Ground-state bootstrap of a soft mode with three components

On the whole of ℝ³, with ħ = 1, H = ½(p_x² + p_y² + p_z²) + V and
  V = (x² + y² + z²) − 0.5(x² + y² + z²)² + 0.5(x²y² + x²z² + y²z²) + 0.1(x² + y² + z²)³.
Bound the ground energy E₀ on both sides.

Bounds, including derived ones, are rounded outwards (lower ones down, upper ones up). Widths, growth factors and percentages come from the printed numbers, and keep two significant digits.

Expanded, V = 0.1x⁶ + 0.3x⁴y² + 0.3x⁴z² + 0.3x²y⁴ + 0.6x²y²z² + 0.3x²z⁴ + 0.1y⁶ + 0.3y⁴z² + 0.3y²z⁴ + 0.1z⁶ − 0.5x⁴ − 0.5x²y² − 0.5x²z² − 0.5y⁴ − 0.5y²z² − 0.5z⁴ + x² + y² + z². The ground state is invariant under z → −z, y → −y, x → −x, (y, z) → (z, y) and (x, y) → (y, x). The partial derivatives of V are
  V_x = 0.6x⁵ + 1.2x³y² + 1.2x³z² + 0.6xy⁴ + 1.2xy²z² + 0.6xz⁴ − 2x³ − xy² − xz² + 2x
  V_y = 0.6x⁴y + 1.2x²y³ + 1.2x²yz² + 0.6y⁵ + 1.2y³z² + 0.6yz⁴ − x²y − 2y³ − yz² + 2y
  V_z = 0.6x⁴z + 1.2x²y²z + 1.2x²z³ + 0.6y⁴z + 1.2y²z³ + 0.6z⁵ − x²z − y²z − 2z³ + 2z
Stationarity, ⟨[H, O]⟩ = 0, gives
  O = xp_x: ⟨p_x²⟩ = 0.6⟨x⁶⟩ + 1.2⟨x⁴y²⟩ + 1.2⟨x⁴z²⟩ + 0.6⟨x²y⁴⟩ + 1.2⟨x²y²z²⟩ + 0.6⟨x²z⁴⟩ − 2⟨x⁴⟩ − ⟨x²y²⟩ − ⟨x²z²⟩ + 2⟨x²⟩
So E₀ = ⟨ε⟩, with ε = 0.4x⁶ + 1.2x⁴y² + 1.2x⁴z² + 1.2x²y⁴ + 2.4x²y²z² + 1.2x²z⁴ + 0.4y⁶ + 1.2y⁴z² + 1.2y²z⁴ + 0.4z⁶ − 1.5x⁴ − 1.5x²y² − 1.5x²z² − 1.5y⁴ − 1.5y²z² − 1.5z⁴ + 2x² + 2y² + 2z².

Every state has ⟨O†O⟩ ≥ 0, and the ground state also has ⟨O†[H, O]⟩ ≥ 0, as O cannot lower its energy. For O = ∂_x + W, with a polynomial W, these are ⟨P⟩ ≥ 0 and ⟨N⟩ ≥ 0, where
  P = xV_x + W² − W_x, N = ½V_xx − 2WV_x + 0.5|∇W|², and likewise in the other variables.

From below:
  O = ∂_x + 1.1x − 0.06x³ + 0.16xy² + 0.16xz²: P₁ = 0.6036x⁶ + 1.1808x⁴y² + 1.1808x⁴z² + 0.6256x²y⁴ + 1.2512x²y²z² + 0.6256x²z⁴ − 2.132x⁴ − 0.648x²y² − 0.648x²z² + 3.39x² − 0.16y² − 0.16z² − 1.1
  O = ∂_y + 1.1y + 0.16x²y − 0.06y³ + 0.16yz²: P₂ = 0.6256x⁴y² + 1.1808x²y⁴ + 1.2512x²y²z² + 0.6036y⁶ + 1.1808y⁴z² + 0.6256y²z⁴ − 0.648x²y² − 2.132y⁴ − 0.648y²z² − 0.16x² + 3.39y² − 0.16z² − 1.1
  O = ∂_z + 1.1z + 0.16x²z + 0.16y²z − 0.06z³: P₃ = 0.6256x⁴z² + 1.2512x²y²z² + 1.1808x²z⁴ + 0.6256y⁴z² + 1.1808y²z⁴ + 0.6036z⁶ − 0.648x²z² − 0.648y²z² − 2.132z⁴ − 0.16x² − 0.16y² + 3.39z² − 1.1
  ε − 0.5P₁ − 0.5P₂ − 0.5P₃ = 0.0982x⁶ + 0.2968x⁴y² + 0.2968x⁴z² + 0.2968x²y⁴ + 0.5232x²y²z² + 0.2968x²z⁴ + 0.0982y⁶ + 0.2968y⁴z² + 0.2968y²z⁴ + 0.0982z⁶ − 0.434x⁴ − 0.852x²y² − 0.852x²z² − 0.434y⁴ − 0.852y²z² − 0.434z⁴ + 0.465x² + 0.465y² + 0.465z² + 1.65
This equals 1.61 + Σ vᵀGv, where the positive pivots of G's Gaussian elimination show that it is a sum of squares:
  v = (z², y², x², 1), G = [0.0072, 0.007, 0.007, −0.01565; 0.007, 0.0072, 0.007, −0.01565; 0.007, 0.007, 0.0072, −0.01565; −0.01565, −0.01565, −0.01565, 0.04], pivots ≈ 0.0072, 3.9×10⁻⁴, 3.0×10⁻⁴, 0.0053
  v = (xz², xy², x³, x), G = [0.10454, 0.0872, 0.09615, −0.2165; 0.0872, 0.10454, 0.09615, −0.2165; 0.09615, 0.09615, 0.0982, −0.2206; −0.2165, −0.2165, −0.2206, 0.4963], pivots ≈ 0.10, 0.032, 0.0018, 5.9×10⁻⁴
  v = (yz², y³, x²y, y), G = [0.10454, 0.09615, 0.0872, −0.2165; 0.09615, 0.0982, 0.09613, −0.2206; 0.0872, 0.09613, 0.1045, −0.2165; −0.2165, −0.2206, −0.2165, 0.4963], pivots ≈ 0.10, 0.0098, 0.0058, 5.8×10⁻⁴
  v = (z³, y²z, x²z, z), G = [0.0982, 0.09613, 0.09613, −0.2206; 0.09613, 0.1045, 0.0872, −0.2165; 0.09613, 0.0872, 0.1045, −0.2165; −0.2206, −0.2165, −0.2165, 0.4963], pivots ≈ 0.098, 0.010, 0.0058, 5.6×10⁻⁴
Hence E₀ ≥ 1.61.

From above:
  O = ∂_x + 2.5x: N₄ = −3x⁶ − 6x⁴y² − 6x⁴z² − 3x²y⁴ − 6x²y²z² − 3x²z⁴ + 11.5x⁴ + 6.8x²y² + 6.8x²z² + 0.3y⁴ + 0.6y²z² + 0.3z⁴ − 13x² − 0.5y² − 0.5z² + 4.125
  O = ∂_y + 2.5y: N₅ = −3x⁴y² − 6x²y⁴ − 6x²y²z² − 3y⁶ − 6y⁴z² − 3y²z⁴ + 0.3x⁴ + 6.8x²y² + 0.6x²z² + 11.5y⁴ + 6.8y²z² + 0.3z⁴ − 0.5x² − 13y² − 0.5z² + 4.125
  O = ∂_z + 2.5z: N₆ = −3x⁴z² − 6x²y²z² − 6x²z⁴ − 3y⁴z² − 6y²z⁴ − 3z⁶ + 0.3x⁴ + 0.6x²y² + 6.8x²z² + 0.3y⁴ + 6.8y²z² + 11.5z⁴ − 0.5x² − 0.5y² − 13z² + 4.125
  −ε − 0.2N₄ − 0.2N₅ − 0.2N₆ = 0.2x⁶ + 0.6x⁴y² + 0.6x⁴z² + 0.6x²y⁴ + 1.2x²y²z² + 0.6x²z⁴ + 0.2y⁶ + 0.6y⁴z² + 0.6y²z⁴ + 0.2z⁶ − 0.92x⁴ − 1.34x²y² − 1.34x²z² − 0.92y⁴ − 1.34y²z² − 0.92z⁴ + 0.8x² + 0.8y² + 0.8z² − 2.475
This equals −3.16 + Σ vᵀGv:
  v = (z², y², x², 1), G = [0.0996, 0.099, 0.0982, −0.252; 0.099, 0.1014, 0.099, −0.254; 0.0982, 0.099, 0.0996, −0.252; −0.252, −0.254, −0.252, 0.685], pivots ≈ 0.10, 0.0030, 0.0021, 0.042
  v = (xz², x³, x), G = [0.6, 0.3, −0.7682; 0.3, 0.2, −0.5098; −0.7682, −0.5098, 1.304], pivots ≈ 0.60, 0.050, 0.0044
  v = (y³, x²y + yz², y), G = [0.2, 0.3, −0.5107; 0.3, 0.6, −0.769; −0.5107, −0.769, 1.308], pivots ≈ 0.20, 0.15, 0.0039
  v = (z³, z), G = [0.2, −0.5098; −0.5098, 1.304], pivots ≈ 0.20, 0.0045
Hence E₀ ≤ 3.16.

Give weight 1 to x, y and z and weight 3 to each momentum. Both conditions, for all O up to a total weight, and stationarity, for products of two such O, form a semidefinite program in the moments. Its least and greatest ⟨H⟩ bound E₀, and its duals are checked exactly. The width between the bounds is relative to the zero-point energy, E₀ − min V ≈ 1.80.

constraints | free moments | lower | upper | width | seconds
⟨V⟩ with position moments only | 6 | −0.0001 | none | — | 0.05
weight 3, without ⟨O†[H, O]⟩ ≥ 0 | 6 | 1.63 | none | — | 0.08
weight 3 (23 operators) | 8 | 1.63 | 2.65 | 0.57 | 0.1
weight 4 (47 operators) | 16 | 1.751 | 1.97 | 0.12 | 0.2
weight 5 (86 operators) | 26 | 1.7975 | 1.813 | 0.0086 | 0.5
weight 6 (150 operators) | 40 | 1.79918 | 1.80008 | 5.0×10⁻⁴ | 1
weight 7 (249 operators) | 61 | 1.79932427 | 1.7993297 | 3.0×10⁻⁶ | 3
weight 8 (393 operators) | 88 | 1.79932486 | 1.79932496 | 5.6×10⁻⁸ | 10

Trial states give E₀ ≤ 1.823 (Hartree product) and E₀ ≤ 1.79932501 (24 oscillator states a variable). The bootstrap's upper bound passes the first at weight 5.

With constraints left out at weight 6, each bound's distance from the opposite end of the best interval, [1.79932486, 1.79932496], grows by the factor in brackets:

restriction | lower | upper
momenta appear in no product | 1.786 (×92) | 2.47 (×890)
no O above weight 3 mixes three variables | 1.79897 (×2.4) | 1.8029 (×4.7)
⟨O†O⟩ only without momenta | 1.63 (×1200) | 1.880 (×110)
⟨O†[H, O]⟩ ≥ 0 only to weight 5, stationarity kept | 1.79844 (×6.1) | 1.8046 (×7.0)
⟨O†O⟩ only to weight 5 | 1.79833 (×6.9) | 1.8039 (×6.1)

The same constraints bound other means. The further columns are uncertified.

mean of | certified at weight 6 | a loose optimum at weight 3, without ⟨O†[H, O]⟩ ≥ 0 | Hartree product state
x² | [0.39069, 0.39125] | 0.4440 | 0.37
x²y² | [0.13645, 0.13684] | 0.17 | 0.14
x⁴ | [0.4419, 0.4435] | 0.6392 | 0.40
p_x² | [0.65339, 0.65392] | 0.58 | 0.67

The loose optimum has ⟨x⁴⟩/⟨x²⟩² = 3.24, while the true ratio is in [2.886, 2.906]. A Gaussian with variances 0.36, 0.36 and 0.36 gives E₀ ≤ 1.8340, above the best upper bound by 1.9% of the zero-point energy. The harmonic approximation min V + ½Σω, with min V ≈ 0 and ω ≈ 1.41, 1.41, 1.41, gives 2.115, which is provably too high.